Four strictly correlated electrons in a row of two model atoms

On a continuous line, the density ρ is a sum of normalized peaks, with weights 1.25 for exp(−2|x|) and 2.75 for exp(−|x − 3|). Pairs at distance d repel with w = 1/d − 1/√(d² + 16). V is the least mean repulsion of any plan, a joint distribution of the four positions with density ρ.

Bounds on the repulsion are rounded outwards (lower ones down, upper ones up), but the terms of a sum to the nearest. Gaps come from the printed numbers.

Let N(x) be the mean number to the left of x. For falling, convex w, Seidl's plan is optimal (Colombo, De Pascale and Di Marino): draw t uniformly from (0, 1), and put the electrons where N(x) = t, t + 1, t + 2 and t + 3. It keeps the count in every interval as steady as whole numbers allow. Here the electrons' territories meet at x = 0.30, 2.40 and 3.32.

To bound its energy, cut t into K equal slices. Since w is convex, a pair's mean repulsion in a slice is at least w at its mean distance (Jensen), and at most the chord of w there, drawn across all distances that the positions' ranges allow (w at the least, if they are unbounded). For K = 5, with the chords from unrounded positions:
t | ranges of the positions | mean positions | repulsion ≥ | ≤
0 to 0.2 | −∞ to −0.67, 0.30 to 0.63, 2.40 to 2.63, 3.32 to 3.54 | −1.25, 0.45, 2.52, 3.43 | 0.358 + 0.083 + 0.051 + 0.261 + 0.135 + 0.855 ≥ 1.74 | 2.34
0.2 to 0.4 | −0.67 to −0.29, 0.63 to 1.14, 2.63 to 2.82, 3.54 to 3.83 | −0.46, 0.87, 2.73, 3.68 | 0.515 + 0.118 + 0.068 + 0.311 + 0.151 + 0.809 ≥ 1.97 | 2.17
0.4 to 0.6 | −0.29 to −0.08, 1.14 to 1.69, 2.82 to 2.98, 3.83 to 4.24 | −0.18, 1.42, 2.91, 4.02 | 0.393 + 0.126 + 0.066 + 0.437 + 0.175 + 0.660 ≥ 1.85 | 2.02
0.6 to 0.8 | −0.08 to 0.09, 1.69 to 2.10, 2.98 to 3.14, 4.24 to 4.93 | 0.01, 1.91, 3.06, 4.54 | 0.300 + 0.129 + 0.055 + 0.629 + 0.171 + 0.441 ≥ 1.72 | 1.87
0.8 to 1 | 0.09 to 0.30, 2.10 to 2.40, 3.14 to 3.32, 4.93 to ∞ | 0.19, 2.26, 3.23, 5.93 | 0.261 + 0.130 + 0.031 + 0.788 + 0.088 + 0.163 ≥ 1.46 | 1.89

Averaging over the slices, with the last upper bound standing for V in gap/V:
K | V ≥ | V ≤ | gap/V | time
1 | 1.55 | no bound | – | 0.01 s
2 | 1.69 | 3.72 | 114% | 0.01 s
5 | 1.748 | 2.058 | 17% | 0.02 s
20 | 1.7756 | 1.8007 | 1.4% | 0.07 s
100 | 1.77846 | 1.78023 | 0.10% | 0.3 s
500 | 1.778711 | 1.778856 | 0.0082% | 2 s

The dual certificate is the Kantorovich potential u, whose slope at x is the leftward force from the other electrons when one is at x. With u(−∞) = 0, uncertified and from unrounded positions:
x | ρ | N(x) | the others | u′ | u
−2 | 0.032 | 0.021 | 0.3, 2.4, 3.3 | 0.21 | 0.31
−1 | 0.19 | 0.110 | 0.5, 2.5, 3.4 | 0.54 | 0.66
0 | 1.3 | 0.693 | 1.9, 3.1, 4.5 | 0.37 | 1.25
1 | 0.36 | 1.352 | −0.4, 2.8, 3.8 | −0.12 | 1.23
2 | 0.53 | 1.744 | 0.0, 3.1, 4.7 | 0.70 | 1.50
3 | 1.4 | 2.623 | −0.1, 1.7, 4.3 | −0.12 | 2.25
4 | 0.51 | 3.494 | −0.2, 1.4, 2.9 | −0.97 | 1.18
5 | 0.19 | 3.814 | 0.1, 2.1, 3.1 | −0.39 | 0.55
6 | 0.068 | 3.932 | 0.2, 2.3, 3.3 | −0.17 | 0.28
7 | 0.025 | 3.975 | 0.3, 2.4, 3.3 | −0.08 | 0.16

Moving the peaks, with their shapes fixed (K = 200):
centres | V ≥ | V ≤
0, 1.5 | 2.85744 | 2.85804
0, 2.25 | 2.18037 | 2.18097
0, 4.5 | 1.40606 | 1.40660
0, 6 | 1.26902 | 1.26953